The Neumann gap of a polyomino of 15 squares

· · A B C · ·
· · · D E F ·
· · G H · I J
K L M · · N ·
· O · · · · ·

With ∂ψ/∂n = 0 on the boundary of these 15 unit squares, the continuum −∇² has λ₁ = 0. Bound λ₂. Refine the bounds with high-order elements.

Bounds are rounded outwards (lower ones down, upper ones up). Widths come from the printed bounds.

Let m be the mean of ψ on a square. Over adjacent pairs, Σ(m − m′)² ≤ ∫|∇ψ|², and the variance within the squares is at most ∫|∇ψ|²/π². Adding the variances between and within them gives 1/λ₂ ≤ 1/a + 1/π², where a is the gap of the squares' graph Laplacian.

Dropping CE leaves a tree. Join every pair of squares by its path. By Cauchy–Schwarz, 15/a is at most the largest total length of the paths through one link.

link | smaller side | sizes | each side's summed distances to it | total length
DH | GHKLMO | 6, 9 | 14, 19 | 6×9 + 9×14 + 6×19 = 294
GH | GKLMO | 5, 10 | 9, 28 | 5×10 + 10×9 + 5×28 = 280
DE | EFIJN | 5, 10 | 9, 25 | 5×10 + 10×9 + 5×25 = 265
GM | KLMO | 4, 11 | 5, 38 | 4×11 + 11×5 + 4×38 = 251
EF | FIJN | 4, 11 | 5, 35 | 4×11 + 11×5 + 4×35 = 239
LM | KLO | 3, 12 | 2, 49 | 3×12 + 12×2 + 3×49 = 207
FI | IJN | 3, 12 | 2, 46 | 3×12 + 12×2 + 3×46 = 198
BD | ABC | 3, 12 | 2, 34 | 3×12 + 12×2 + 3×34 = 162
KL | K | 1, 14 | 0, 62 | 14 + 62 = 76
LO | O | 1, 14 | 0, 62 | 14 + 62 = 76
IJ | J | 1, 14 | 0, 59 | 14 + 59 = 73
IN | N | 1, 14 | 0, 59 | 14 + 59 = 73
AB | A | 1, 14 | 0, 47 | 14 + 47 = 61
BC | C | 1, 14 | 0, 47 | 14 + 47 = 61

So a ≥ 5/98 and λ₂ ≥ 0.0507. The full Laplacian has the diagonal (1, 3, 2, 3, 3, 2, 2, 2, 3, 1, 1, 3, 2, 1, 1). With 0.0727 taken off it, the pivots are 0.927, 1.85, 1.39, 2.18, 1.32, 1.17, 1.93, 0.438, 1.68, 0.331, 0.927, 1.85, −0.151, 3.71, 0.00049. Only M's is negative, so a > 0.0727 and λ₂ ≥ 0.0721. From above, try a bilinear ψ with these corner values:

  ·   ·  −5  −6  −7  −7   ·   ·
  ·   ·  −6  −5  −6 −10 −14   ·
  ·   ·  11   5  −2 −13 −17 −19
 24  23  16  11   5 −19 −19 −19
 24  22  20  16   · −20 −20   ·
  ·  22  23   ·   ·   ·   ·   ·

Summed from A to O, ∫|∇ψ|² = (4 + 12 + 46 + 426 + 388 + 150 + 364 + 508 + 136 + 16 + 16 + 160 + 244 + 6 + 24)/6 = 1250/3, ∫ψ² = (1090 + 1302 + 2044 + 348 + 2344 + 6636 + 4342 + 1066 + 10468 + 12328 + 19468 + 14836 + 9052 + 13692 + 17040)/36 = 29014/9 and ∫ψ = −3/4. Without its mean, ψ gives λ₂ ≤ 0.130. On triangles of diameter h, Crouzeix–Raviart elements with Liu's correction, and conforming linear ones, give these lower and upper bounds:

h | edges | lower | upper | width/upper | time
1 | 105 | 0.089 | 0.132 | 33% | 8 ms
1/2 | 390 | 0.099 | 0.116 | 15% | 20 ms
1/4 | 1500 | 0.1033 | 0.1099 | 6.0% | 30 ms
1/8 | 5880 | 0.1051 | 0.1078 | 2.5% | 0.2 s (also bounding λ₃ to λ₆)

The finest mesh also proves λ₃ ≥ ρ = 0.291. For a normalized trial state u of energy Λ < ρ and a field σ with div σ = −Λu and σ·n = 0 on the walls, let η² = ∫|σ − ∇u|². Lehmann–Goerisch gives 1/λ₂ ≤ 1/Λ + ρη²/(Λ²(ρ − Λ)).

degree | triangles | η² | lower | upper Λ | width/upper | time
2 | 60 | 0.0052 | 0.1022 | 0.11004 | 7.1% | 20 ms
3 | 324, graded | 6.4×10⁻⁵ | 0.10637 | 0.10648 | 0.10% | 50 ms
4 | 588, graded | 1.75×10⁻⁶ | 0.1064286 | 0.1064314 | 0.0026% | 0.1 s